A Jastrow factor for the transverse-field Ising model on an infinite decorated chain of four sites per cell

Each site has a spin ½ with Pauli matrices X, Y, Z, and a string is a product of these. H is the sum of h over all shifts of the site numbers by multiples of 4. Enclose the ground-state energy per cell, e₀, for
  (a) h = 2Z₁Z₃ − Z₂Z₃ + 3Z₂Z₄ + 2Z₃Z₅ − 2X₁ − 4X₂ − 2X₃ − 4X₄
  (b) h = Z₁Z₃ + Z₂Z₃ + Z₂Z₄ + Z₃Z₅ − 5X₁ − 5X₂ − 5X₃ − 5X₄
  (c) h = −Z₁Z₃ − 2Z₂Z₃ − 4Z₂Z₄ − Z₃Z₅ − 3X₁ − 2X₂ − 2X₃ − 3X₄

Bounds are rounded outwards (lower ones down, upper ones up). Percentages come from the rounded numbers as printed.

(a) Call a bond broken if its ZZ term is positive, and let ψ be the product of a factor x for each broken bond. No off-diagonal element of H is positive, so the least value of Hψ/ψ is a lower bound (Barta). Flipping a spin multiplies ψ by x for each of its bonds that breaks, and by 1/x for each that heals. Divide the size of each ZZ coupling into shares for its first and second site. Then Hψ/ψ is a sum over sites of a field term, the coefficient of X times those factors, and a bond term, the shares of the broken bonds minus those of the others. Each site can be minimized separately. Take
bond | x | shares of its two sites
1–3 | 2/3 | 1, 1
2–3 | 6/7 | 3/4, 1/4
2–4 | 2/3 | 3/2, 3/2
3–5 | 2/3 | 1, 1
Each line names a site's bonds, up to shifts, and gives its field term plus its bond term for every pattern, in binary order with 1 for broken (00, 01, 10, 11 for two bonds):
  site 1 (3–5, 1–3), x = (2/3, 2/3), shares (1, 1): −8/9 − 2, −2, −2, −9/2 + 2; least −26/9
  site 2 (2–3, 2–4), x = (6/7, 2/3), shares (3/4, 3/2): −16/7 − 9/4, −36/7 + 3/4, −28/9 − 3/4, −7 + 9/4; least −19/4
  site 3 (1–3, 2–3, 3–5), x = (2/3, 6/7, 2/3), shares (1, 1/4, 1): −16/21 − 9/4, −12/7 − 1/4, −28/27 − 7/4, −7/3 + 1/4, −12/7 − 1/4, −27/7 + 7/4, −7/3 + 1/4, −21/4 + 9/4; least −253/84
  site 4 (2–4), x = (2/3), shares (3/2): −8/3 − 3/2, −6 + 3/2; least −9/2
So e₀ ≥ −26/9 − 19/4 − 253/84 − 9/2 = −1909/126 ≥ −15.1508.

For an upper bound, take these blocks side by side (unnormalized, with Z = 1 on ↑), repeated every four sites:
  3|↑↑⟩ + 4|↑↓⟩ + 5|↓↑⟩ + 3|↓↓⟩ on sites 2 and 4, with ⟨X₂⟩ = ⟨X₄⟩ = 54/59, ⟨Z₂⟩ = −9/59, ⟨Z₂Z₄⟩ = −23/59
  2|↑↑⟩ + |↑↓⟩ + 7|↓↑⟩ + 2|↓↓⟩ on sites 3 and 5, with ⟨X₃⟩ = ⟨X₅⟩ = 16/29, ⟨Z₃⟩ = −24/29, ⟨Z₅⟩ = 24/29, ⟨Z₃Z₅⟩ = −21/29
A term's mean is the product of its parts' means in the blocks. This gives ⟨h⟩ = 2·(24/29)·(−24/29) − (−9/59)·(−24/29) + 3·(−23/59) + 2·(−21/29) − 2·(16/29) − 4·(54/59) − 2·(16/29) − 4·(54/59) ≤ −13.6427.

Hence −15.1508 ≤ e₀ ≤ −13.6427, a gap of 11% of the trial energy's depth below the spectrum's mean (at 0). A ring of 12 sites gives −13.811 (uncertified).

(b) Take
bond | x | shares of its two sites
1–3 | 7/8 | 1/2, 1/2
2–3 | 7/8 | 1/2, 1/2
2–4 | 7/8 | 1/2, 1/2
3–5 | 7/8 | 1/2, 1/2
The site terms are
  sites 1 (3–5, 1–3) and 2 (2–3, 2–4), x = (7/8, 7/8), shares (1/2, 1/2): −245/64 − 1, −5, −5, −320/49 + 1; least −271/49
  site 3 (1–3, 2–3, 3–5), x = (7/8, 7/8, 7/8), shares (1/2, 1/2, 1/2): −1715/512 − 3/2, −35/8 − 1/2, −35/8 − 1/2, −40/7 + 1/2, −35/8 − 1/2, −40/7 + 1/2, −40/7 + 1/2, −2560/343 + 3/2; least −4091/686
  site 4 (2–4), x = (7/8), shares (1/2): −35/8 − 1/2, −40/7 + 1/2; least −73/14
So e₀ ≥ −271/49 − 271/49 − 4091/686 − 73/14 = −7628/343 ≥ −22.2391.

For an upper bound, take these blocks side by side, repeated every four sites:
  |↑⟩ + |↓⟩ on site 1, with ⟨X₁⟩ = 1, ⟨Z₁⟩ = 0
  5|↑↑↑⟩ + 5|↑↑↓⟩ + 5|↑↓↑⟩ + 6|↑↓↓⟩ + 6|↓↑↑⟩ + 5|↓↑↓⟩ + 5|↓↓↑⟩ + 5|↓↓↓⟩ on sites 2, 3 and 4, with ⟨X₂⟩ = ⟨X₃⟩ = ⟨X₄⟩ = 110/111, ⟨Z₃⟩ = 0, ⟨Z₂Z₃⟩ = ⟨Z₂Z₄⟩ = −11/111
This gives ⟨h⟩ = −11/111 − 11/111 − 5 − 5·(110/111) − 5·(110/111) − 5·(110/111) = −2227/111 ≤ −20.0630.

Hence −22.2391 ≤ e₀ ≤ −20.0630, a gap of 11% of the trial energy's depth below the spectrum's mean (at 0). A ring of 12 sites gives −20.201.

(c) Take
bond | x | shares of its two sites
1–3 | 4/5 | 1/2, 1/2
2–3 | 3/4 | 1, 1
2–4 | 1/2 | 3/2, 5/2
3–5 | 4/5 | 1/4, 3/4
The site terms are
  site 1 (3–5, 1–3), x = (4/5, 4/5), shares (3/4, 1/2): −48/25 − 5/4, −3 − 1/4, −3 + 1/4, −75/16 + 5/4; least −55/16
  site 2 (2–3, 2–4), x = (3/4, 1/2), shares (1, 3/2): −3/4 − 5/2, −3 + 1/2, −4/3 − 1/2, −16/3 + 5/2; least −13/4
  site 3 (1–3, 2–3, 3–5), x = (4/5, 3/4, 4/5), shares (1/2, 1, 1/4): −24/25 − 7/4, −3/2 − 5/4, −128/75 + 1/4, −8/3 + 3/4, −3/2 − 3/4, −75/32 − 1/4, −8/3 + 5/4, −25/6 + 7/4; least −11/4
  site 4 (2–4), x = (1/2), shares (5/2): −3/2 − 5/2, −6 + 5/2; least −4
So e₀ ≥ −55/16 − 13/4 − 11/4 − 4 = −215/16 = −13.4375.

For an upper bound, take these blocks side by side, repeated every four sites:
  2|↑⟩ + 3|↓⟩ on site 1, with ⟨X₁⟩ = 12/13, ⟨Z₁⟩ = −5/13
  2|↑↑↑⟩ + |↑↑↓⟩ + 2|↑↓↑⟩ + |↑↓↓⟩ + |↓↑↑⟩ + 2|↓↑↓⟩ + 2|↓↓↑⟩ + 5|↓↓↓⟩ on sites 2, 3 and 4, with ⟨X₂⟩ = 13/22, ⟨X₃⟩ = 17/22, ⟨Z₃⟩ = −6/11, ⟨X₄⟩ = 8/11, ⟨Z₂Z₃⟩ = 6/11, ⟨Z₂Z₄⟩ = 15/22
This gives ⟨h⟩ = −(−5/13)·(−6/11) − 2·(6/11) − 4·(15/22) − (−6/11)·(−5/13) − 3·(12/13) − 2·(13/22) − 2·(17/22) − 3·(8/11) = −1704/143 ≤ −11.9160.

Hence −13.4375 ≤ e₀ ≤ −11.9160, a gap of 13% of the trial energy's depth below the spectrum's mean (at 0). A ring of 12 sites gives −12.188.